The Ga–N midpoint density in GaN from energy bounds alone

GaN has a bond of 1.72 Å, with z pointing from Ga to N. Ĥ is the Coulomb Hamiltonian of 8 electrons (30 more are frozen) in 8 orbitals: 8σ² 9σ² 4π⁴ of Hartree–Fock (RHF) in cc-pVTZ, and the span of their 4 most occupied MP2 natural virtuals. Its rounded integrals define a finite-basis problem, not the continuum one. Energies are in mEh, with totals counted from E(RHF) = −1977.555 Eh. The Fock levels are 8σ −956 (74% on N), 9σ −409 (80% on Ga), 4π −384 (84% on N), 10σ 48 (69% on N), 5π 329 (78% on Ga) and 11σ 743. Percentages are uncertified weights of orbitals on atoms and, below, of vectors in excitations i → a of the RHF determinant (only the largest are listed).

ψ is the lowest of 492 ¹A₁ states (in C₂v), and A is the Ga–N midpoint density, the density of all electrons halfway between those nuclei (in a₀⁻³). Operators are projected on these states. Enclose ⟨A⟩ in ψ from the concavity of the lowest energy of Ĥ + λA, using a sharp floor under the second level and these trial states, found anew at each λ in fixed orbitals: configuration interaction truncated by excitation rank. Bounds are rounded outwards. Widths are taken from the printed bounds; other table entries, intermediate steps and diagnostics use unrounded values.

As exceptions, the worked example's bounds on ⟨A⟩, its δ and each λ* come from the printed numbers. The Ritz bound U is rounded up, and Temple's L down.

Shell by shell, RHF gives 0.06664 (frozen electrons) + 2×0.01566 (8σ) + 2×0.00816 (9σ) ≈ 0.1143. A's spectrum lies between A₋ = 0.066 and A₊ = 0.183. With ψ as a trial state, the lowest ¹A₁ level of Ĥ + λ(A − 0.114) obeys E₀(λ) ≤ E₀(0) + λ(⟨A⟩ − 0.114). So ⟨A⟩ is enclosed by a Ritz bound U ≥ E₀(0) and Temple's L = E − σ²/(β − E) ≤ E₀(±λ), where E and σ are a trial state's mean energy and spread. β is the second level (at λ = 0, 95% 4π² → 10σ²) rounded down, and is proved by an untimed Cholesky factorization after lifting the lowest state. λ is in mEh per a₀⁻³.

CISDTQ56 (485 functions) has U = −141.262. At λ = 500, L = −135.0324 − 6.7473²/(2 + 135.0324) ≈ −135.365, so ⟨A⟩ ≥ 0.114 + (−135.365 + 141.262)/500 ≈ 0.1257. At λ = −500, L = −149.1729 − 7.1204²/(−51 + 149.1729) ≈ −149.690, so ⟨A⟩ ≤ 0.114 + (−141.262 + 149.690)/500 ≈ 0.1309.
λ | E | σ | β | L | ⟨A⟩
−2000 | −182.166 | 7.54 | −135 | −183.371 | ≤ 0.1351
−1000 | −158.683 | 7.28 | −79 | −159.348 | ≤ 0.1321
−500 | −149.173 | 7.12 | −51 | −149.690 | ≤ 0.1309
−200 | −144.229 | 7.02 | −35 | −144.681 | ≤ 0.1311
0 | −141.262 | 6.94 | −25 | −141.678 | –
200 | −138.564 | 6.87 | −14 | −138.944 | ≥ 0.1255
500 | −135.032 | 6.75 | 2 | −135.365 | ≥ 0.1257
1000 | −130.552 | 6.53 | 28 | −130.821 | ≥ 0.1244
2000 | −126.996 | 6.05 | 59 | −127.194 | ≥ 0.1210

Summed over excited states, the uncertified curvature −E₀″(0) is χ = 2×0.0200²/217 (60% 9σ → 10σ) + 2×0.0180²/614 (36% 4π → 5π) + 2×0.0164²/669 (27% 8σ → 10σ) + 2×0.00929²/819 (29% 4π² → 10σ 11σ) + … ≈ 6.73×10⁻⁶. If the uncertainty δ = U − L(0) = 0.416 and χ stayed constant, ±λ would give a width of 2δ/λ + χλ, which is least, 0.0047, at λ* = √(0.832/(6.73×10⁻⁶)) ≈ 350. Of the actual 0.0052, rounding aside, about 66% comes from curvature, 33% from the errors of L and the rest from the error of U.

For each trial space, trying round λ in a range set by λ*, the excitation gap and A's spread, and with the width in units of 0.0139, the distance from RHF's 0.1143 to the uncertified true 0.1282:
trial | dimension | ms each | δ | λ* | best λ tried | lower | upper | width
RHF | 1 | <0.1 | no bound, as E > β | – | – | – | – | –
CISD | 51 | 0.5 | 380 | 11000 | 5000, −1000 | 0.07 | A₊ | 8.1
CISDT | 159 | 1 | 280 | 9100 | 5000, −1000 | 0.09 | A₊ | 6.7
CISDTQ | 333 | 9 | 30 | 3000 | 2000, −5000 | 0.113 | 0.164 | 3.7
CISDTQ5 | 441 | 16 | 13 | 2000 | 2000, −5000 | 0.118 | 0.153 | 2.5
CISDTQ56 | 485 | 24 | 0.42 | 350 | ±500 | 0.1257 | 0.1309 | 0.37

The RHF value, 0.11427, is first excluded by CISDTQ5, and CISDTQ56 proves that correlation in this space raises ⟨A⟩ by 0.0114 to 0.0167 a₀⁻³. Of the uncertified shift, 0.0139, changes of occupation (chiefly 8σ −0.023, 9σ −0.172, 4π −0.148, 10σ +0.194 and 5π +0.135) supply 0.0040. The other 0.0099 is off-diagonal, A_pq times the density matrix, with its largest terms from 9σ–10σ (2×0.0155×0.236 ≈ 0.0073) and 8σ–10σ (2×0.0214×0.0695 ≈ 0.0030).

Varying Ga–N, with new orbitals but λ kept near its best value above, CISDTQ56 gives:
Ga–N | RHF value | β − U | δ | λ | lower | upper
1.50 Å | 0.221 | 198 | 0.19 | ±200 | 0.2328 | 0.2359
1.72 Å | 0.114 | 116 | 0.42 | ±500 | 0.1257 | 0.1309
2.00 Å | 0.054 | 64 | 0.48 | ±500 | 0.0609 | 0.0658
2.30 Å | 0.026 | 57 | 0.21 | ±500 | 0.0296 | 0.0321
2.80 Å | 0.009 | 89 | 0.034 | ±500 | 0.00992 | 0.01031

So ⟨A⟩ falls at each step from 1.50 Å to 2.80 Å.